The number of promoted electrons in nitrogen dioxide from energy bounds alone

Nitrogen dioxide, NO₂, lies in the yz plane, with z pointing from N along the bisector of its two equal bonds. It has N–O = 1.19 Å and ∠ONO = 135°. Ĥ is the Coulomb Hamiltonian of 17 electrons (6 more are frozen) in 11 orbitals: 3a₁² 2b₂² 4a₁² 5a₁² 3b₂² 1b₁² 4b₂² 1a₂² 6a₁¹ of Hartree–Fock (ROHF) in cc-pVDZ, and the lowest 2 of the 3 virtual combinations closest to the STO-3G space. Its rounded integrals define a finite-basis problem, not the continuum one. Energies are in mEh, with totals counted from E(ROHF) = −204.041 Eh. The spin-averaged Fock levels are 3a₁ −1663 (57% on O), 2b₂ −1483 (67% on O), 4a₁ −912 (81% on O), 5a₁ −776 (60% on O), 3b₂ −773 (83% on O), 1b₁ −756 (53% on O), 4b₂ −544 (100% on O), 1a₂ −521 (100% on O), 6a₁ −223 (51% on N), 2b₁ 139 (53% on N) and 7a₁ 586 (52% on O). Percentages are uncertified weights of orbitals on sets of like atoms and, below, of vectors in excitations i → a of the ROHF determinant (only the largest are listed).

ψ is the lowest of 1391 ²A₁ states (in C₂v), and A is the number of promoted electrons, the total occupation of the orbitals that ROHF leaves empty. Operators are projected on these states. Enclose ⟨A⟩ in ψ from the concavity of the lowest energy of Ĥ + λA, using a sharp floor under the second level and these trial states, found anew at each λ in fixed orbitals: Ritz vectors in the Hartree–Fock determinant's Krylov spaces. Bounds are rounded outwards. Widths are taken from the printed bounds; other table entries, intermediate steps and diagnostics use unrounded values.

As exceptions, the worked example's bounds on ⟨A⟩, its δ, each λ* and ratios quoted in the text come from the printed numbers. The Ritz bound U is rounded up, and Temple's L down.

The ROHF value is 0. A's spectrum lies between A₋ = 0 and A₊ = 4. With ψ as a trial state, the lowest ²A₁ level of Ĥ + λA obeys E₀(λ) ≤ E₀(0) + λ⟨A⟩. So ⟨A⟩ is enclosed by a Ritz bound U ≥ E₀(0) and Temple's L = E − σ²/(β − E) ≤ E₀(±λ), where E and σ are a trial state's mean energy and spread. β is the second level (at λ = 0, 69% 5a₁ → 6a₁) rounded down, and is proved by an untimed Cholesky factorization after lifting the lowest state. λ is in mEh.

Krylov 6 (6 functions) has U = −128.54. At λ = 200, L = −105.715 − 26.612²/(242 + 105.715) ≈ −107.76, so ⟨A⟩ ≥ (−107.76 + 128.54)/200 ≈ 0.10. At λ = −100, L = −145.242 − 46.142²/(134 + 145.242) ≈ −152.87, so ⟨A⟩ ≤ (−128.54 + 152.87)/100 ≈ 0.25.
λ | E | σ | β | L | ⟨A⟩
−500 | −369.66 | 225 | −540 | none | –
−200 | −168.53 | 63.2 | −4 | −192.85 | ≤ 0.33
−100 | −145.24 | 46.1 | 134 | −152.87 | ≤ 0.25
−50 | −136.28 | 40.6 | 167 | −141.73 | ≤ 0.27
−20 | −131.51 | 38.0 | 182 | −136.11 | ≤ 0.38
0 | −128.55 | 36.4 | 190 | −132.71 | –
50 | −121.79 | 33.1 | 207 | −125.13 | ≥ 0.06
100 | −115.83 | 30.5 | 221 | −118.59 | ≥ 0.09
200 | −105.72 | 26.6 | 242 | −107.76 | ≥ 0.10
500 | −84.53 | 20.5 | 279 | −85.69 | ≥ 0.08
1000 | −64.12 | 16.6 | 310 | −64.86 | ≥ 0.06

Summed over excited states, the uncertified curvature −E₀″(0) is χ = 2×0.0907²/465 (52% 4a₁ → 6a₁) + 2×0.140²/554 (30% 1b₁ → 2b₁) + 2×0.131²/1031 (31% 4a₁ → 7a₁) + 2×0.0963²/1126 (30% 3b₂ 1a₂ → 2b₁ 7a₁) + … ≈ 0.000429. If the uncertainty δ = U − L(0) = 4.17 and χ stayed constant, ±λ would give a width of 2δ/λ + χλ, which is least, 0.12, at λ* = √(8.34/0.000429) ≈ 140. Of the actual 0.15, rounding aside, about 49% comes from the errors of L, 42% from curvature and the rest from the error of U. Upper bounds E cannot replace L: doing so at λ = ±10 would claim [0.1422, 0.1460], and miss the true 0.1485.

For each trial space, trying round λ in a range set by λ*, the excitation gap and A's spread, and with the width in units of 0.148, the distance from ROHF's 0 to the uncertified true 0.148:
trial | dimension | ms each | δ | λ* | best λ tried | lower | upper | width
ROHF | 1 | <0.1 | 1200 | 2400 | 1000, −100 | A₋ | A₊ | 27
Krylov 2 | 2 | 4 | 180 | 920 | 1000, −100 | A₋ | 2.6 | 18
Krylov 4 | 4 | 8 | 22 | 320 | 500, −100 | 0.06 | 0.50 | 3.0
Krylov 6 | 6 | 12 | 4.2 | 140 | 200, −100 | 0.10 | 0.25 | 1.0
Krylov 8 | 8 | 16 | 0.68 | 56 | ±50 | 0.127 | 0.179 | 0.35
Krylov 12 | 12 | 24 | 0.022 | 10 | ±10 | 0.1440 | 0.1529 | 0.060
Krylov 16 | 16 | 33 | 0.00077 | 1.9 | ±2 | 0.1476 | 0.1493 | 0.011

From Krylov 6 to Krylov 16, δ shrinks 5500-fold and the width 88-fold. The largest changes of occupation from ROHF are 1b₁ −0.038, 1a₂ −0.071, 6a₁ +0.041, 2b₁ +0.113 and 7a₁ +0.035 (uncertified).

Varying N–O, with new orbitals but λ kept near its best value above, Krylov 16 gives:
N–O | ROHF value | β − U | δ | λ | lower | upper
1.00 Å | 0 | 518 | 5.4×10⁻⁵ | ±1 | 0.07460 | 0.07488
1.19 Å | 0 | 319 | 0.00077 | ±2 | 0.1476 | 0.1493
1.40 Å | 0 | 179 | 0.034 | ±10 | 0.266 | 0.285
1.60 Å | 0 | 102 | 0.75 | ±10 | 0.38 | 0.58
1.90 Å | 0 | 85 | 0.47 | ±10 | 0.23 | 0.42

So ⟨A⟩ rises at each step up to 1.60 Å.